Frustrating spins 1/2 on a polyhedron of 9 triangles and 3 pentagons

All 11 sites have spin s = 1/2. H = Σ J Sᵢ·Sⱼ over 21 bonds:
J = 1 on 1–2, 1–7, 2–3, 2–5, 2–10, 3–4, 4–5, 4–6, 4–9, 5–7, 6–7, 7–8, 8–11, 9–11, 10–11
J = x on 1–5, 3–5, 5–6, 8–9, 8–10, 9–10
As x rises from 0, bound the first point x* at which the ground state's total spin changes.

Bounds are rounded outwards (lower ones down, upper ones up), and the intercepts and slopes of the states' lines are rounded up. Percentages come from the printed bounds.

Write H = A + xB. For x ≤ 0, Lieb–Mattis applies to the sublattices {1,3,5,6,8,9,10} and {2,4,7,11}, of spins 7×1/2 = 7/2 and 4×1/2 = 2, so S = 3/2. Let E be the lowest energy with S = 3/2, and F that of the other 5 sectors. Certified diagonalization (<0.1 s) gives, at x = 0:
S | multiplets | energy ≥ | slope ⟨B⟩ ≤
1/2 | 132 | −4.780 | 1.360
3/2 | 165 | −5.520 | 1.392
5/2 | 110 | −4.033 | 1.347
7/2 | 44 | −1.910 | 1.425
9/2 | 10 | 0.651 | 1.436
The one sector left out has energy ≥ 3.749.

Split B into solvable pieces, with S(…) summing spins:
  S₅·S(1,3,6) ≥ −(1/2)×(3/2 + 1) = −1.25
  0.5 S(8,9,10)² ≥ 0.5×(1/2)×(3/2) = 0.375
Subtract the squares' s(s+1) terms, 1.5×0.75 = 1.125. So B ≥ −1.25 + 0.375 − 1.125 = −2. By Weyl, F ≥ −4.78 − 2x while E's state at x = 0 gives E ≤ −5.519 + 1.392x, so x* ≥ 0.739/3.392 ≥ 0.217.

E and F are concave, so they lie above their chords and below their states' lines ⟨A⟩ + x⟨B⟩. The spin holds while one of E's lines is under F's chords, and has changed once one of F's lines is under E's chords. A coarse scan first finds the spin changed at x = 1, so start there.
x = 1: E ≥ −4.306 with line −3.916 − 0.388x, and F ≥ −4.929 (S = 1/2) with line −3.844 − 1.084x.
  −5.519 + 1.392x minus F's chord is −0.739 at 0 and 0.802 at 1, so x* ≥ 1×0.739/1.541 ≥ 0.47.
  −3.844 − 1.084x minus E's chord is 1.676 at 0 and −0.622 at 1, so x* ≤ 1×1.676/2.298 ≤ 0.73.
x = 0.6: E ≥ −4.708 with line −5.485 + 1.298x, and F ≥ −4.644 (S = 1/2) with line −4.577 − 0.109x.
  [0, 0.6] is safe: at worst, at 0.6, −4.706 < −4.644.
  −5.485 + 1.298x minus F's chord is −0.0622 at 0.6 and 0.742 at 1, so x* ≥ 0.6 + 0.4×0.0622/0.8042 ≥ 0.630.
  −4.577 − 0.109x minus E's chord is 0.0656 at 0.6 and −0.38 at 1, so x* ≤ 0.6 + 0.4×0.0656/0.4456 ≤ 0.659.
x = 0.67: E ≥ −4.6172 with line −5.4697 + 1.2725x, and F ≥ −4.6531 (S = 1/2) with line −4.537 − 0.1731x.
  −5.4697 + 1.2725x minus F's chord is −0.0622 at 0.6 and 0.035975 at 0.67, so x* ≥ 0.6 + 0.07×0.0622/0.098175 ≥ 0.6443.
  −4.537 − 0.1731x minus E's chord is 0.06714 at 0.6 and −0.035777 at 0.67, so x* ≤ 0.6 + 0.07×0.06714/0.102917 ≤ 0.6457.

So 0.6443 ≤ x* ≤ 0.6457. The width is 0.22% of the lower end, and Weyl's bound reached 34% of that end. Classical spins start to cant near 0.566. Further diagonalization finds a ground state with S = 1/2 at x = 0.647, 1, 1.5, 2, 3, 5 and 10.